The best order of 8 unequal inverse-square repellers in a quartic well

8 classical particles move on the x axis: 6 of kind A (charge q = 1, trap energy 0.25x⁴) and 2 of kind B (charge q = 3, trap energy 0.75x⁴). A pair at distance r adds qq′/r². Find the order in the ground state, and enclose its energy E₀.

Bounds, including the cost of other orders, are rounded outwards (lower ones down, upper ones up), and the closest rival's energy down and its slack up. Percentages come from the printed bounds.

In a fixed order each pair energy is convex in x′ − x, so it lies above its tangent at trial positions, a constant force 2qq′/r³. The particles then decouple. With G the net force on one from the others, minimizing qx⁴/4 − Gx gives E ≥ E_trial − Σ [qx⁴/4 − Gx + ¾(G⁴/q)^(1/3)] for that whole order. Take AABAABAA at −2.352, −1.766, −1.017, −0.273, 0.273, 1.017, 1.766, 2.352. For each later particle, a row gives the distance, the pair energy and the force on that particle.
A₁ | 0.586, 2.9121, 9.939 | 1.335, 1.6833, 2.522 | 2.079, 0.2314, 0.223 | 2.625, 0.1451, 0.111 | 3.369, 0.2643, 0.157 | 4.118, 0.059, 0.029 | 4.704, 0.0452, 0.019
A₂ | 0.749, 5.3476, 14.279 | 1.493, 0.4486, 0.601 | 2.039, 0.2405, 0.236 | 2.783, 0.3873, 0.278 | 3.532, 0.0802, 0.045 | 4.118, 0.059, 0.029
B₃ | 0.744, 5.4197, 14.569 | 1.29, 1.8028, 2.795 | 2.034, 2.1754, 2.139 | 2.783, 0.3873, 0.278 | 3.369, 0.2643, 0.157
A₄ | 0.546, 3.3544, 12.287 | 1.29, 1.8028, 2.795 | 2.039, 0.2405, 0.236 | 2.625, 0.1451, 0.111
A₅ | 0.744, 5.4197, 14.569 | 1.493, 0.4486, 0.601 | 2.079, 0.2314, 0.223
B₆ | 0.749, 5.3476, 14.279 | 1.335, 1.6833, 2.522
A₇ | 0.586, 2.9121, 9.939
particle | G | qx³ | slack
A₁ | −13 | −13.011 | 3.7×10⁻⁶
A₂ | −5.529 | −5.508 | 2.4×10⁻⁵
B₃ | −3.137 | −3.156 | 1.9×10⁻⁵
A₄ | −0.036 | −0.02 | 0.00048
A₅ | 0.036 | 0.02 | 0.00048
B₆ | 3.137 | 3.156 | 1.9×10⁻⁵
A₇ | 5.529 | 5.508 | 2.4×10⁻⁵
A₈ | 13 | 13.011 | 3.7×10⁻⁶
The rows' pair energies sum to 5.3404 + 6.5632 + 10.0495 + 5.5428 + 6.0997 + 7.0309 + 2.9121, and the trap adds 21.7717. The minimum for AABAABAA is therefore in [65.3092, 65.3103].

trial for AABAABAA | lower | upper | gap/E₀
equal spacing 0.7 from −2.45, matched to the equilibrium | 19 | 67 | 73%
equilibrium rounded to 0.1 | 42 | 66 | 37%
equilibrium rounded to 0.01 | 64.58 | 65.32 | 1.1%
equilibrium rounded to 0.001 | 65.3092 | 65.3103 | 0.0017%

The closest rival, AAABABAA, taken at −2.368, −1.793, −1.255, −0.519, 0.245, 1.006, 1.759, 2.346, has the unbalanced forces 0.043, −0.043, −0.006, 0.027, −0.025, 0.038, −0.048, 0.031, so it can't go below its energy less its slack, 65.558 − 0.006 = 65.552. Certifying all 16 orders (up to reflection) at their equilibria, in interval arithmetic, took 0.03 s.
rank | order | spacings | E, at least
1 | AABAABAA | 0.59, 0.75, 0.74, 0.55, 0.74, 0.75, 0.59 | 65.3102
2 | AAABABAA | 0.57, 0.54, 0.74, 0.76, 0.76, 0.75, 0.59 | 65.558
3 | AABAAABA | 0.58, 0.74, 0.73, 0.53, 0.53, 0.73, 0.82 | 65.805
4 | AAABAABA | 0.57, 0.53, 0.73, 0.74, 0.54, 0.74, 0.82 | 65.927
5 | AAABBAAA | 0.58, 0.54, 0.74, 1.02, 0.74, 0.54, 0.58 | 66.191
6 | AAAABABA | 0.57, 0.53, 0.53, 0.73, 0.75, 0.75, 0.82 | 66.220
7 | AAAABBAA | 0.57, 0.53, 0.53, 0.74, 1.01, 0.75, 0.59 | 66.229
8 | ABAAAABA | 0.81, 0.72, 0.52, 0.52, 0.52, 0.72, 0.81 | 66.38
9 | AAAAABBA | 0.57, 0.52, 0.52, 0.53, 0.74, 0.99, 0.82 | 66.71
10 | AABAAAAB | 0.58, 0.73, 0.72, 0.52, 0.51, 0.52, 0.73 | 67.85
11 | AAABAAAB | 0.57, 0.53, 0.72, 0.73, 0.52, 0.52, 0.73 | 67.90
12 | AAAABAAB | 0.56, 0.52, 0.52, 0.72, 0.73, 0.53, 0.73 | 68.09
13 | AAAAABAB | 0.56, 0.52, 0.51, 0.52, 0.73, 0.74, 0.75 | 68.21
14 | ABAAAAAB | 0.80, 0.71, 0.51, 0.51, 0.51, 0.51, 0.72 | 68.52
15 | AAAAAABB | 0.56, 0.52, 0.51, 0.51, 0.52, 0.72, 0.99 | 68.66
16 | BAAAAAAB | 0.71, 0.50, 0.50, 0.50, 0.50, 0.50, 0.71 | 70.77
The first equilibrium's energy is at most 65.3103. So 65.3102 ≤ E₀ ≤ 65.3103, and the ground state is AABAABAA. Any inequivalent order costs at least 0.24 more, about 0.37% of E₀.